Casimir bounds for spins 1 and 2 on a heptagonal trapezohedron

Sites 1…14 have spin s = 2; sites 15, 16 have spin s = 1. H = Σ J Sᵢ·Sⱼ over 28 bonds:
J = 1 on 1–2, 1–14, 2–3, 3–4, 4–5, 5–6, 6–7, 7–8, 8–9, 9–10, 10–11, 11–12, 12–13, 13–14
J = −1 on 1–15, 2–16, 3–15, 4–16, 5–15, 6–16, 7–15, 8–16, 9–15, 10–16, 11–15, 12–16, 13–15, 14–16
Bound E₀, the lowest of its 5.5×10¹⁰ energies, by splitting H into solvable pieces.

Bounds are rounded outwards (lower ones down, upper ones up). Gaps, the slack and its shares come from the printed numbers.

If H is a sum of pieces, E₀ is at least the sum of their lowest eigenvalues. S(A) sums the spins on the sites A, so S(A)² = Σ s(s+1) + 2Σ Sᵢ·Sⱼ. Two such spins of sizes a and b, coupled to c (written a ⊗ b → c), have S(A)·S(B) = [c(c+1) − a(a+1) − b(b+1)]/2. Images are under the 28 symmetries generated by (2 14)(3 13)(4 12)(5 11)(6 10)(7 9) and (1 2 3 4 5 6 7 8 9 10 11 12 13 14)(15 16).

Minimizing each bond, E₀ ≥ −14×2×(2 + 1) − 14×1×2 = −112. That would need S₁·S(2,14) = −2×6 = −12, below its minimum −10.

A star is a site with some of its neighbours. A linear program shares the couplings among stars:
  0.5 S₁·S(2,14) ≥ −0.5×2×(4 + 1) = −5 [14 images]
  −S₁·S₁₅ ≥ −2×1 = −2 [14 images]
Pairs in several pieces get their full J: 2×0.5 = 1 on 1–2 (and pairs equivalent by symmetry). So E₀ ≥ −14×5 − 14×2 = −98. Bicliques such as S(1,3)·S(2,15) gain nothing.

Any state's mean energy bounds E₀ from above. A collinear state with 2, 4, 6, 8, 10, 12, 14, 16 down satisfies every bond and gives −14×4 − 14×2 = −84. In a coupled state Sᵢ acts as gᵢS(A) (projection theorem), with g = 1 at first. Joining A to B adds the energy K times the product S(A)·S(B), where K = Σ J gᵢgⱼ over the bonds between them:
  Align S(1,3,5,7,9,11,13,15) to 15: g = 1/15 for s = 1 and 2/15 for s = 2, inner bonds −7×1×2 = −14.
  Align S(2,4,6,8,10,12,14,16) to 15: g = 1/15 for s = 1 and 2/15 for s = 2, inner bonds −7×1×2 = −14.
  S(1,3,5,7,9,11,13,15) with S(2,4,6,8,10,12,14,16), 15 ⊗ 15 → 0: product (0 − 240 − 240)/2 = −240, K = 14×1×(2/15)×(2/15) = 56/225, energy −896/15.
So E₀ ≤ −2×14 − 896/15 = −1316/15, with S = 0.

method | certified E₀ | relative gap to −92.635
28 bonds | ≥ −112.000 | 21%
+ 296 stars | ≥ −98.000 | 5.8%
+ 14 bicliques | ≥ −98.000 | 5.8%
+ mixtures of S(A)², S(B)², S(A)·S(B) on pairs, ≤ 6 connected sites, stars or bicliques (0.2 s) | ≥ −98.000 | 5.8%
SDP, ⟨O†O⟩ ≥ 0 for O linear in the spins (10 moments, <0.1 s) | ≥ −132.498 | 43%
SDP, O quadratic (329 moments, 0.7 s) | ≥ −92.877 | 0.26%
collinear | ≤ −84.000 | 9.3%
coupled | ≤ −87.733 | 5.3%
matrix-product state (80 multiplets kept, S = 0, 4 s) | ≤ −92.635 | 0

Uncertified ⟨Sᵢ·Sⱼ⟩, averaged over images, in the matrix-product state (coupled state in brackets): −4.71 (−4.27) on 1–2, 1.91 (2.00) on 1–15. The last split's slack, −92.635 + 98 = 5.365, divides among its pieces by how far their means in that state (from unrounded correlations) exceed their minima:
piece | mean | minimum | share with images
0.5 S₁·S(2,14) | −4.708 | −5 | 76%
−S₁·S₁₅ | −1.908 | −2 | 24%